Is the CCSD density matrix that of any state? Singlet LaN, (8e, 10o)

The bond length is set to 1.91 Å. H is the Coulomb Hamiltonian of 8 electrons in the 10 natural orbitals of a ¹A₁ CASSCF/def2-SVP (core potential on La) solution, with 5 inner orbitals (3 a₁, 1 b₁, 1 b₂) kept full. This finite model is defined by its integrals in double precision, and its lower bounds say nothing about the continuum.

Orbitals (C2v labels; main atomic weights; outer means beyond the valence shells):
1 (a₁): mainly s (σ); N 2s 81%, La 5d 16%
2 (a₁): σ; N 2p 58%, La 5d 28%
3 (b₁), 4 (b₂): π; N 2p 63%, La 5d 36%
5 (b₁), 6 (b₂): π*; La 5d 57%, N 2p 35%
7 (a₁): σ*; N 2p 38%, La 5d 31%, non-valence 24%
8 (a₁): partly outer N sσ
9 (a₁), 10 (a₂): outer N dδ

The determinant Φ with occupations |2222000000⟩ lies at −85.4262 hartree. E is H's lowest singlet eigenvalue, in millihartree (mEh) from there, and −E will be called the correlation energy. Which positivity conditions do the CCSD moments break, and does that take the CCSD energy below E?

Energy bounds are rounded outwards (lower ones down, upper ones up), and the Hartree–Fock, MP2, CCSD and CCSD(T) energies towards E. The bounds' gaps, and the percentages that follow, come from the printed numbers.

⟨H⟩ is linear in the one- and two-electron density matrices (the moments), so its minimum under conditions that every state obeys is a lower bound, here certified in interval arithmetic. The minimizing moments are called the optimum. With annihilators a, occupations n = a†a and their total N, ⟨B†B⟩ ≥ 0 for any linear combination B of monomials aa (D), a†a† (Q) or a†a (G). For aaa (T1) or a†aa (T2), the three-electron terms cancel in ⟨B†B + BB†⟩ ≥ 0. The moments are spin-invariant, and obey the sum rules ⟨X(N − 8)⟩ = ⟨XS_z⟩ = 0 for X = 1 or a†a.

Full CI (3,588 ¹A₁ functions) gives a state Ψ with the leading weights |2222000000⟩ 0.900, |2112101000⟩ 0.014, |2121011000⟩ 0.014, |2211110000⟩ 0.013, |2202200000⟩ 0.010, |2220020000⟩ 0.010. Ψ proves E ≤ −189.775 and is numerically exact, so a lower bound's gap to that is its own slack. MP2, CCSD (iterated from the CISD amplitudes) and CCSD(T) are floating-point values for the same H, on the restricted Hartree–Fock solution that Φ relaxes to. Its HOMO–LUMO gap is 0.67 hartree. In mEh from Φ, it lies at −0.234, MP2 at −223.982, CCSD at −185.240 and CCSD(T) at −186.266.

The CCSD moments are symmetrized matrix elements between its left (Λ) and right states. They obey the sum rules and give its energy, but since the two states differ, squares need not be positive. Like the optima, they are uncertified. In this selection, n with no arrow counts both spins, and S is an orbital's spin.
rounded mean of | Ψ | CCSD | DQG+T1+T2 | DQG
n₁ | 1.974 | 1.975 | 1.973 | 1.967
n₂ | 1.939 | 1.944 | 1.937 | 1.928
n₃, n₄ | 1.936 | 1.942 | 1.934 | 1.924
n₅, n₆ | 0.064 | 0.058 | 0.066 | 0.075
n₇ | 0.062 | 0.056 | 0.063 | 0.070
n₈ | 0.020 | 0.019 | 0.020 | 0.026
n₉, n₁₀ | 0.003 | 0.003 | 0.003 | 0.005
a†₅↑a†₅↓a₃↓a₃↑ | −0.106 | −0.103 | −0.108 | −0.117
a†₇↑a†₇↓a₂↓a₂↑ | −0.104 | −0.101 | −0.106 | −0.103
a†₈↑a†₈↓a₁↓a₁↑ | −0.030 | −0.029 | −0.030 | −0.023
S₂·S₇ | −0.022 | −0.021 | −0.021 | −0.023
S₃·S₅ | −0.021 | −0.020 | −0.021 | −0.020

An eigenvalue is the least value of a condition's mean square over B with coefficients of norm 1. For the CCSD moments:
condition | eigenvalue | its operator B
D | −0.00038 | 0.83 a₇↓a₇↑ − 0.39 a₅↓a₅↑ − 0.39 a₆↓a₆↑ + …
Q | −0.00038 | 0.91 a†₂↑a†₂↓ − 0.27 a†₃↑a†₃↓ − 0.27 a†₄↑a†₄↓ + …
G | −0.00035 | 0.60 a†₂↑a₇↑ − 0.60 a†₂↓a₇↓ − 0.26 a†₃↑a₅↑ + 0.26 a†₃↓a₅↓ + 0.26 a†₄↑a₆↑ + …
T1 | −0.00025 | 0.50 a₉↑a₃↓a₃↑ − 0.50 a₁₀↑a₄↓a₃↑ + 0.50 a₁₀↑a₄↑a₃↓ − 0.50 a₉↑a₄↓a₄↑ + …
T2 | −0.00027 | 0.28 a†₅↑a₁₀↑a₃↑ + 0.28 a†₅↑a₉↑a₄↑ − 0.28 a†₅↓a₁₀↓a₃↑ − 0.28 a†₅↓a₁₀↑a₃↓ − 0.28 a†₅↓a₉↓a₄↑ + …

CCSD violates D, for example on orbitals 2 [σ], 3 [π], 5 [π*] and 7 [σ*]. Take B₁ = a₃↑a₂↑ and B₂ = a₇↑a₅↑.
rounded mean of | Ψ | CCSD
B₁†B₁ = n₂↑n₃↑ | 0.94171 | 0.94506
B₂†B₂ = n₅↑n₇↑ | 0.00418 | 0.00204
B₁†B₂ = a†₂↑a†₃↑a₇↑a₅↑ | 0.04942 | 0.04595
In the last column the cross term's size exceeds the Cauchy–Schwarz limit √(0.94506×0.00204) = 0.04391. For B = B₁ − 18B₂, ⟨B†B⟩ = 0.94506 + 324×0.00204 − 36×0.04595 = −0.04818, against 0.51691 in Ψ.

CCSD violates Q, for example on orbitals 2 [σ], 3 [π], 5 [π*] and 7 [σ*]. Take B₁ = a†₅↑a†₇↑ and B₂ = a†₂↑a†₃↑.
rounded mean of | Ψ | CCSD
B₁†B₁ = (1−n₅↑)(1−n₇↑) = 1 − n₅↑ − n₇↑ + n₅↑n₇↑ | 0.94157 | 0.94499
B₂†B₂ = (1−n₂↑)(1−n₃↑) = 1 − n₂↑ − n₃↑ + n₂↑n₃↑ | 0.00418 | 0.00205
B₁†B₂ = a₇↑a₅↑a†₂↑a†₃↑ = a†₂↑a†₃↑a₇↑a₅↑ | 0.04942 | 0.04595
In the last column the cross term's size exceeds the Cauchy–Schwarz limit √(0.94499×0.00205) = 0.04401. For B = B₁ − 18B₂, ⟨B†B⟩ = 0.94499 + 324×0.00205 − 36×0.04595 = −0.04501, against 0.51677 in Ψ.

CCSD violates G, for example on orbitals 2 [σ], 3 [π], 5 [π*] and 7 [σ*]. Take B₁ = a†₅↑a₂↓ and B₂ = a†₃↑a₇↓.
rounded mean of | Ψ | CCSD
B₁†B₁ = n₂↓(1−n₅↑) = n₂↓ − n₂↓n₅↑ | 0.94456 | 0.94793
B₂†B₂ = (1−n₃↑)n₇↓ = n₇↓ − n₃↑n₇↓ | 0.00682 | 0.00467
B₁†B₂ = a†₂↓a₅↑a†₃↑a₇↓ = a†₂↓a†₃↑a₇↓a₅↑ | 0.07114 | 0.06762
In the last column the cross term's size exceeds the Cauchy–Schwarz limit √(0.94793×0.00467) = 0.06653. For B = B₁ − 13B₂, ⟨B†B⟩ = 0.94793 + 169×0.00467 − 26×0.06762 = −0.02096, against 0.24750 in Ψ.

CCSD violates T1, for example on orbitals 1 [mainly s (σ)], 3, 4 [π], 5, 6 [π*] and 9 [outer N dδ]. Take B₁ = a₉↑a₆↑a₅↑, B₂ = a₆↑a₃↑a₁↑, B₃ = a₅↑a₄↑a₁↑ and B₄ = a₉↑a₄↑a₃↑ (braces are anticommutators).
rounded mean of | Ψ | CCSD
{B₁†, B₁} = n₅↑n₆↑n₉↑ + (1−n₅↑)(1−n₆↑)(1−n₉↑) = 1 − n₅↑ − n₆↑ − n₉↑ + n₅↑n₆↑ + n₅↑n₉↑ + n₆↑n₉↑ | 0.93876 | 0.94235
{B₂†, B₂} = n₁↑n₃↑n₆↑ + (1−n₁↑)(1−n₃↑)(1−n₆↑) | 0.02528 | 0.02462
{B₃†, B₃} = n₁↑n₄↑n₅↑ + (1−n₁↑)(1−n₄↑)(1−n₅↑) | 0.02528 | 0.02462
{B₄†, B₄} = n₃↑n₄↑n₉↑ + (1−n₃↑)(1−n₄↑)(1−n₉↑) | 0.00414 | 0.00207
{B₁†, B₂} = −[n₆↑ + (1−n₆↑)]a†₅↑a†₉↑a₃↑a₁↑ = −a†₅↑a†₉↑a₃↑a₁↑ | 0.00817 | 0.00816
{B₁†, B₃} = [n₅↑ + (1−n₅↑)]a†₆↑a†₉↑a₄↑a₁↑ = a†₆↑a†₉↑a₄↑a₁↑ | −0.00817 | −0.00816
{B₁†, B₄} = [n₉↑ + (1−n₉↑)]a†₅↑a†₆↑a₄↑a₃↑ = a†₅↑a†₆↑a₄↑a₃↑ | 0.04676 | 0.04354
{B₂†, B₃} = [n₁↑ + (1−n₁↑)]a†₃↑a†₆↑a₅↑a₄↑ = a†₃↑a†₆↑a₅↑a₄↑ | 0.02304 | 0.02231
{B₂†, B₄} = −[n₃↑ + (1−n₃↑)]a†₁↑a†₆↑a₉↑a₄↑ = −a†₁↑a†₆↑a₉↑a₄↑ | 0.00078 | 0.00073
{B₃†, B₄} = [n₄↑ + (1−n₄↑)]a†₁↑a†₅↑a₉↑a₃↑ = a†₁↑a†₅↑a₉↑a₃↑ | −0.00078 | −0.00073
For B = B₁ + 3B₂ − 3B₃ − 21B₄, the last column gives ⟨B†B + BB†⟩ = 0.94235 + 9×0.02462 + 9×0.02462 + 441×0.00207 + 6×0.00816 + 6×0.00816 − 42×0.04354 − 18×0.02231 − 126×0.00073 − 126×0.00073 = −0.01792, against 0.74238 in Ψ.

The lower bounds L are:
conditions | L | gap over −E | seconds
DQ | −1543.419 | 713% | 0.2
DQG | −212.574 | 12% | 0.3
DQG+T1 | −205.473 | 8.3% | 1.0
DQG+T1+T2 | −191.259 | 0.78% | 7.6
Each comes with an identity ⟨H⟩ − L = a sum of squares, which holds for any moments that obey the sum rules. Split by condition, the certificates found give, in mEh:
certificate | moments | D | Q | G | T1 | T2 | rounding | ⟨H⟩ − L
DQ | Ψ | 726.160 | 627.483 | – | – | – | 0.001 | 1353.644
DQ | CCSD | 724.429 | 633.749 | – | – | – | 0.001 | 1358.179
DQG | Ψ | 6.061 | 1.289 | 15.447 | – | – | 0.002 | 22.799
DQG | CCSD | 6.039 | 1.269 | 20.026 | – | – | 0.000 | 27.334
DQG+T1 | Ψ | 2.995 | 0.332 | 5.319 | 7.050 | – | 0.002 | 15.698
DQG+T1 | CCSD | 2.936 | 0.265 | 11.872 | 5.160 | – | 0.000 | 20.233
DQG+T1+T2 | Ψ | 0.006 | 0.003 | 0.534 | 0.000 | 0.940 | 0.001 | 1.484
DQG+T1+T2 | CCSD | 0.003 | 0.001 | 3.365 | 0.000 | 2.650 | 0.000 | 6.019

CCSD is at least 4.535 mEh above E (about 2.4% of −E), although no state has its moments. CCSD(T) is at least 3.509 mEh above E (about 1.8% of −E). DQG already shows that MP2 is below E, and DQG+T1+T2 puts it at least 32.723 mEh below (about 17% of −E).